Bounds on the spin states of a ligand-bridged pair of ions of spin 1/2 and 1, with a hole

The cluster has four orbitals and four electrons, with model parameters in eV:
- ion A: orbital d₁ at ε = −5; U = 8
- ligand L: orbital p at ε = −3; U = 3
- ion B: orbitals d₁ and d₂ at ε = −11; U = 8, J = 1
Each atom has Σ εᵢnᵢ + U Σ nᵢ↑nᵢ↓, plus Kanamori's (U − 5J/2)nᵢnⱼ − 2J Sᵢ·Sⱼ + J(c†ᵢ↑c†ᵢ↓cⱼ↓cⱼ↑ + h.c.) for each pair of its orbitals. The hopping −t Σσ (c†ᵢσ cⱼσ + h.c.) has t = 0.6 for A(d₁)–L(p) and B(d₁)–L(p).

E(S) is this finite model's lowest energy with total spin S, measured from −25 eV, the rounded minimum without hopping. Which spin is lowest, and how much of the Hilbert space does a proof need?

Bounds are rounded outwards (lower ones down, upper ones up, after a tiny safety margin that can shift even round values). Differences and percentages come from the printed numbers.

Write n(s) for an atom with n electrons and spin s. The atomic multiplets used below are
- A: 0(0) at 0; 1(1/2) at −5; 2(0) at −2
- L: 0(0) at 0; 1(1/2) at −3; 2(0) at −3
- B: 1(1/2) at −11; 2(1) at −17; 2(0) at −15; 3(1/2) at −14

Sort the states of spin S into classes by the multiplet on each atom. If a state's parts have lengths xₖ, then ⟨H⟩ ≥ Σ fₖxₖ² − 2Σ τₖₗxₖxₗ, where fₖ is class k's atomic energy and τₖₗ, for l < k, is the norm of the hopping between two classes. So this comparison matrix's lowest eigenvalue bounds E(S) from below. H also conserves the parity of the electron count in each of {A(d₁), L(p), B(d₁)} and B(d₂), so each parity sector can have its own matrix, and E(S) is at least the least of their bounds. Numerically a lowest state lies in (odd, odd) for S = 0, 1 and 2. There the matrix has eight classes for S = 0, eight classes for S = 1 and one class for S = 2.

class | A L B | f | τ to earlier rows, S = 0 | τ to earlier rows, S = 1 | τ to earlier rows, S = 2 | x² at the bound, S = 1 | true weight
1 | 1(1/2) 1(1/2) 2(1) | 0 | – | – | – | 0.931 | 0.943
2 | 1(1/2) 1(1/2) 2(0) | 2 | – | – | no such state | 0.002 | 0.001
3 | 0(0) 2(0) 2(1) | 5 | no such state | 0.849 to 1 | no such state | 0.023 | 0.022
4 | 1(1/2) 0(0) 3(1/2) | 6 | 0.735 to 1, 0.424 to 2 | 0.735 to 1, 0.424 to 2 | no such state | 0.013 | 0.009
5 | 1(1/2) 2(0) 1(1/2) | 6 | 0.735 to 1, 0.424 to 2 | 0.735 to 1, 0.424 to 2 | no such state | 0.013 | 0.009
6 | 2(0) 0(0) 2(1) | 6 | no such state | 0.849 to 1 | no such state | 0.017 | 0.015
7 | 0(0) 2(0) 2(0) | 7 | 0.849 to 2 | no such state | no such state | – | –
8 | 0(0) 1(1/2) 3(1/2) | 8 | 0.600 to 4, 0.600 to 7 | 0.600 to 3, 0.600 to 4 | no such state | 0.0004 | 0.0003
9 | 2(0) 0(0) 2(0) | 8 | 0.849 to 2 | no such state | no such state | – | –
10 | 2(0) 1(1/2) 1(1/2) | 9 | 0.600 to 5, 0.600 to 9 | 0.600 to 5, 0.600 to 6 | no such state | 0.0002 | 0.0002

With their entries unrounded, the matrices' lowest eigenvalues are at least −0.182, −0.423 and −0.001. Next, keep all states below a cut in f. Alone they give an upper bound. Keeping their coupling to the rest, whose own block is replaced by floors from its comparison matrix, gives a lower bound. For S = 1 the cuts keep 2, 4, 6 and 15 of 15 states. The last row is a verified diagonalization, and the others took 0.08 s in all.

method | E(0) | E(1) | E(2)
classes by charge alone | ≥ −0.414 | ≥ −0.472 | ≥ −0.001
classes by multiplet | ≥ −0.185 | ≥ −0.425 | ≥ −0.001
classes by multiplet and parity | ≥ −0.182 | ≥ −0.423 | ≥ −0.001
cut at 1 eV | [−0.182, 0.001] | [−0.423, 0.001] | [−0.001, 0.001]
cut at 3 eV | [−0.182, 0.001] | [−0.423, 0.001] | [−0.001, 0.001]
cut at 6 eV | [−0.182, 0.001] | [−0.347, −0.140] | [−0.001, 0.001]
cut at 10 eV | [−0.182, −0.181] | [−0.342, −0.341] | [−0.001, 0.001]
all states | [−0.1814, −0.1813] | [−0.3418, −0.3417] | [−0.0001, 0.0001]

For S = 1 the multiplet bound in the sector shown misses the last row's upper end by 0.0813 eV, or 24% of |E(1)|, which measures the gain from hopping. Making the true state's couplings between classes all negative changes nothing, so the slack comes from its parts not attaining the norms and floors. The ground state is a triplet, and the singlet is 160.3 to 160.5 meV higher. Given its upper bound, the rows down to classes by multiplet already exclude the other spins shown.

With every hopping scaled, the bound by multiplet and parity and a numerical eigenvector give these brackets.

factor | E(0) | E(1) | E(2) | width/|E(1)|
0.25 | [−0.01126, −0.01125] | [−0.0277, −0.0221] | [−0.00001, 0.00001] | 25%
0.5 | [−0.04509, −0.04508] | [−0.110, −0.087] | [−0.00001, 0.00001] | 26%
1.5 | [−0.41223, −0.41222] | [−0.901, −0.736] | [−0.00001, 0.00001] | 22%
2 | [−0.74269, −0.74268] | [−1.499, −1.242] | [−0.00001, 0.00001] | 21%